Lowest level of a polyomino of 16 squares with free and hard walls

· A · · B ·
C D E F G H
I J K L M N
O · · · · ·
P · · · · ·

In the union of these 16 unit squares, a particle has the energy ∫|∇ψ|² + ∮αψ², so that ∂ψ/∂n + αψ = 0 on the boundary. Here α = ∞ (hard, ψ = 0) along the right of OP; and α = 0 (free, or Neumann) on every other wall. Bound the lowest eigenvalue λ, in the continuum. Which shared edges matter most to the lower bound?

Bounds are rounded outwards (lower ones down, upper ones up). Gaps and losses come from the printed bounds.

Along a straight run of squares, the energy per unit probability is at least the lowest level of an interval with the same length and end coefficients.

direction | runs | length | α at the ends | level ≥
along x | A, B | 1 | 0, 0 | 0
along x | CDEFGH, IJKLMN | 6 | 0, 0 | 0
along x | O, P | 1 | 0, ∞ | 2.4674
along y | ADJ, BGM | 3 | 0, 0 | 0
along y | CIOP | 4 | 0, 0 | 0
along y | EK, FL, HN | 2 | 0, 0 | 0

No square's two runs are cheaper than A's, so slicing gives only λ ≥ 0.

From above, try a piecewise bilinear ψ with these corner values:

 · 10 10  · 20 19  ·
 7  9 11 14 18 19 20
 5  7 10 14 17 19 20
 2  0 10 14 17 19 20
 0  0  ·  ·  ·  ·  ·
 0  0  ·  ·  ·  ·  ·

Summed over A to P, ∫|∇ψ|² = (10 + 10 + 48 + 52 + 76 + 76 + 16 + 6 + 166 + 376 + 96 + 54 + 24 + 6 + 16 + 0)/6 = 172 and ∫ψ² = (3604 + 13000 + 1788 + 3106 + 5440 + 8968 + 11998 + 13692 + 520 + 1816 + 5232 + 8676 + 11676 + 13692 + 16 + 0)/36 = 8602/3. So λ ≤ 258/4301 ≤ 0.05999.

Hersch's method gives each shared edge its own number p, and adds p∫ψ² over that edge to the energy on one side and −p∫ψ² on the other, which changes nothing in total. Each square then separates into intervals with these Robin coefficients at their ends (α at walls), and λ is at least the lowest square's level. The table gives each interval's two coefficients and its ground state, with rounded constants and coordinates measured within the square, and adds up the exact levels, each rounded down.

square | x ends: ground state | y ends: ground state | level ≥
A | (0, 0): 1 | (0.035, 0): cos(0.186(1−y)) | 0.0345
B | (0, 0): 1 | (0.035, 0): cos(0.186(1−y)) | 0.0345
C | (0, −0.179): cosh(0.436x) | (0.244, 0): cos(0.475(1−y)) | −0.1903 + 0.2253 = 0.0350
D | (0.179, −0.182): cosh(0.189x + 1.8) | (0.111, −0.035): cos(0.265y − 0.40) | −0.0357 + 0.0703 = 0.0346
E | (0.182, −0.138): cos(0.136x − 0.93) | (0.016, 0): cos(0.126(1−y)) | 0.0186 + 0.0159 = 0.0345
F | (0.138, −0.097): cos(0.165x − 0.70) | (0.008, 0): cos(0.0893(1−y)) | 0.0272 + 0.0079 = 0.0351
G | (0.097, −0.029): cos(0.252x − 0.37) | (0.006, −0.035): cosh(0.172y + 0.035) | 0.0637 − 0.0295 = 0.0342
H | (0.029, 0): cos(0.169(1−x)) | (0.006, 0): cos(0.0774(1−y)) | 0.0287 + 0.0059 = 0.0346
I | (0, −0.506): cosh(0.777x) | (1.553, −0.244): sin(0.799y + 0.48) | −0.6040 + 0.6387 = 0.0347
J | (0.506, −0.227): cos(0.387x − 0.92) | (0, −0.111): cosh(0.339y) | 0.1500 − 0.1153 = 0.0347
K | (0.227, −0.142): cos(0.227x − 0.79) | (0, −0.016): cosh(0.127y) | 0.0513 − 0.0161 = 0.0352
L | (0.142, −0.086): cos(0.207x − 0.60) | (0, −0.008): cosh(0.0896y) | 0.0429 − 0.0081 = 0.0348
M | (0.086, −0.041): cos(0.202x − 0.40) | (0, −0.006): cosh(0.0775y) | 0.0408 − 0.0061 = 0.0347
N | (0.041, 0): cos(0.201(1−x)) | (0, −0.006): cosh(0.0775y) | 0.0404 − 0.0061 = 0.0343
O | (0, ∞): cos(πx/2) | (1.427, −1.553): cosh(1.56y + 1.6) | 2.4674 − 2.4308 = 0.0366
P | (0, ∞): cos(πx/2) | (0, −1.427): cosh(1.56y) | 2.4674 − 2.4308 = 0.0366

Hence λ ≥ 0.0342, set by G. Subdividing tightens this. Each row below uses the optimal p on its grid for the lower bound, and Rayleigh–Ritz with piecewise biquadratic functions for the upper one. Graded parts grow as 1:3:5:… from both ends.

parts per side | numbers p | functions | lower | upper | gap/upper | time
1 | 20 | 84 | 0.0347 | 0.0519 | 33% | 9 ms
2 equal | 104 | 296 | 0.0384 | 0.0497 | 23% | 20 ms
4 graded | 464 | 1104 | 0.0423 | 0.0475 | 11% | 50 ms
8 graded | 1952 | 4256 | 0.0444 | 0.0466 | 4.7% | 0.2 s
16 graded | 8000 | 16704 | 0.04532 | 0.04623 | 2.0% | 0.9 s

The undivided squares give 0.0347 with optimal p. Here one edge at a time is held at p = 0, a plain Neumann cut, and the others are re-optimized.

edge | size of its best p | λ ≥ | loss
A–D or B–G | 0.04 | 0 | 0.0347
I–O | 1.55 | 0 | 0.0347
I–J | 0.51 | 0.0232 | 0.0115
J–K | 0.23 | 0.0289 | 0.0058
D–E | 0.18 | 0.0304 | 0.0043
C–I | 0.24 | 0.0307 | 0.0040
K–L | 0.14 | 0.0311 | 0.0036
E–F | 0.14 | 0.0312 | 0.0035
C–D | 0.18 | 0.0317 | 0.0030
F–G | 0.10 | 0.0324 | 0.0023
L–M | 0.09 | 0.0329 | 0.0018
O–P | 1.43 | 0.0338 | 0.0009
D–J | 0.11 | 0.0339 | 0.0008
M–N | 0.04 | 0.0342 | 0.0005

No other edge costs more than the last row.